The one-dimensional soft-Coulomb model of H₄²⁺

Two electrons on a continuous line repel by w(r) = 1/√(r² + 1), in atomic units. Fixed nuclei of charges 1, 1, 1 and 1 at x = −2.75, −1.25, 1.25 and 2.75 attract each with v(x) = −1/√((x + 2.75)² + 1) − 1/√((x + 1.25)² + 1) − 1/√((x − 1.25)² + 1) − 1/√((x − 2.75)² + 1). E is the lowest singlet. Nuclear repulsion is not included.

Bounds, including those on v, orbital energies and Onsager's cost, are rounded outwards (lower ones down, upper ones up). Gaps and the percentage recovered come from the printed numbers.

Cutting the line at ±8 with Neumann conditions can only lower E, and v ≥ −0.534 outside. With one or two electrons out there, their repulsion dropped and the rest bounded as below, the energy is at least −1.992 − 0.534 = −2.526 or −2 × 0.534 = −1.068. So a lower bound for |x| < 8 holds on the whole line, up to −2.526.

At the nuclei, v(1.25) = −1/√17 − 1/√7.25 − 1 − 1/√3.25 = −2.169 and v(2.75) = −1/√31.25 − 1/√17 − 1/√3.25 − 1 = −1.976. Inside the cuts, orbitals 1 to 3 have energies of at least −1.992, −1.794, −1.409. Dropping w gives E ≥ −2 × 1.992 = −3.984.

Onsager: w is positive definite, so the two electrons with countercharges 0.3, 0.6, 0.6 and 0.3 at −2.75, −1.25, 1.25 and 2.75 have energy ≥ 0, self-terms included. In place of their repulsion, v becomes −0.7/√((x + 2.75)² + 1) − 0.4/√((x + 1.25)² + 1) − 0.4/√((x − 1.25)² + 1) − 0.7/√((x − 2.75)² + 1), at a cost of ½(2 + 0.3² + 0.6² + 0.6² + 0.3²)w(0) + 0.36w(1.5) + 0.36w(2.5) + 0.36w(4) + 0.09w(5.5) ≤ 1.887. The new levels inside the cuts give E ≥ −2 × 1.026 − 1.887 = −3.939, recovering 10% of w's effect (about 0.467).

A preliminary trial state gives E ≤ −3.51. Bazley's inequality w ≥ P[P(w + c)⁻¹P]⁻¹P − c holds for any projection P and shift c > 0. If P keeps the orbital products with energy under the cutoff −3.51 + c, all others stay at or above −3.51, and a finite matrix gives the bound. For the orbitals (1,1) alone, ⟨w⟩ ≈ 0.582 would become 1/1.705 − 0.1 ≈ 0.487 at c = 0.1. The cutoff −3.41 keeps (1,1), (1,2) and (2,2), where 1/(w + 0.1) ≈ [[1.705, 0, −0.530], [0, 1.427, 0], [−0.530, 0, 2.089]]. From unrounded entries and orbital energies, H becomes [[−3.446, 0, 0.161], [0, −3.184, 0], [0.161, 0, −3.167]], which gives −3.520. The best trial state's main configurations in the first eight orbitals have these uncertified weights.
orbitals | energy | in that matrix's lowest state | in the best trial state
(1,1) | −2 × 1.992 = −3.984 | 0.8270 | 0.7705
(2,2) | −2 × 1.794 = −3.588 | 0.1730 | 0.1725
(1,3) | −1.992 − 1.409 = −3.401 | left out | 0.0564
(3,3) | −2 × 1.409 = −2.818 | left out | 0.0005
all others | – | under 0.0005 | 0.0001

Rayleigh–Ritz with walls at ±8 gives upper bounds, and gaps are relative to w's effect, 0.467.
c | cutoff | Neumann states | lower | upper | gap | time
0.1 | −3.41 | 3 | −3.520 | −3.475 | 9.6% | 30 ms
0.7 | −2.81 | 8 | −3.51749 | −3.51702 | 0.10% | 30 ms
1.5 | −2.01 | 21 | −3.51733 | −3.51716 | 0.036% | 30 ms
3 | −0.51 | 54 | −3.517273 | −3.517238 | 0.0075% | 40 ms
10 | 6.49 | 205 | −3.5172633 | −3.5172596 | 0.00079% | 50 ms
So −3.5172633 ≤ E ≤ −3.5172596. The trial state has ⟨w⟩ ≈ 0.363 and largest natural occupations 1.649, 0.345, 0.005, under 0.001, with 0.37, 0.63, 0.63 and 0.37 electrons nearest to x = −2.75, −1.25, 1.25 and 2.75.

Moving the four nuclei gives:
spacings | nuclear repulsion | that plus E
0.5, 1.5, 0.5 | 2w(0.5) + w(1.5) + 2w(2) + w(2.5) = 3.6094 | [−0.95582, −0.95581]
1, 2, 1 | 2w(1) + w(2) + 2w(3) + w(4) = 2.7364 | [−1.22157, −1.22156]
1.5, 2.5, 1.5 | 2w(1.5) + w(2.5) + 2w(4) + w(5.5) = 2.14474776 | [−1.3725156, −1.3725118]
2, 3, 2 | 2w(2) + w(3) + 2w(5) + w(7) = 1.7443 | [−1.44077, −1.44076]
3, 4, 3 | 2w(3) + w(4) + 2w(7) + w(10) = 1.2573 | [−1.44128, −1.44127]
The total falls at each step outwards.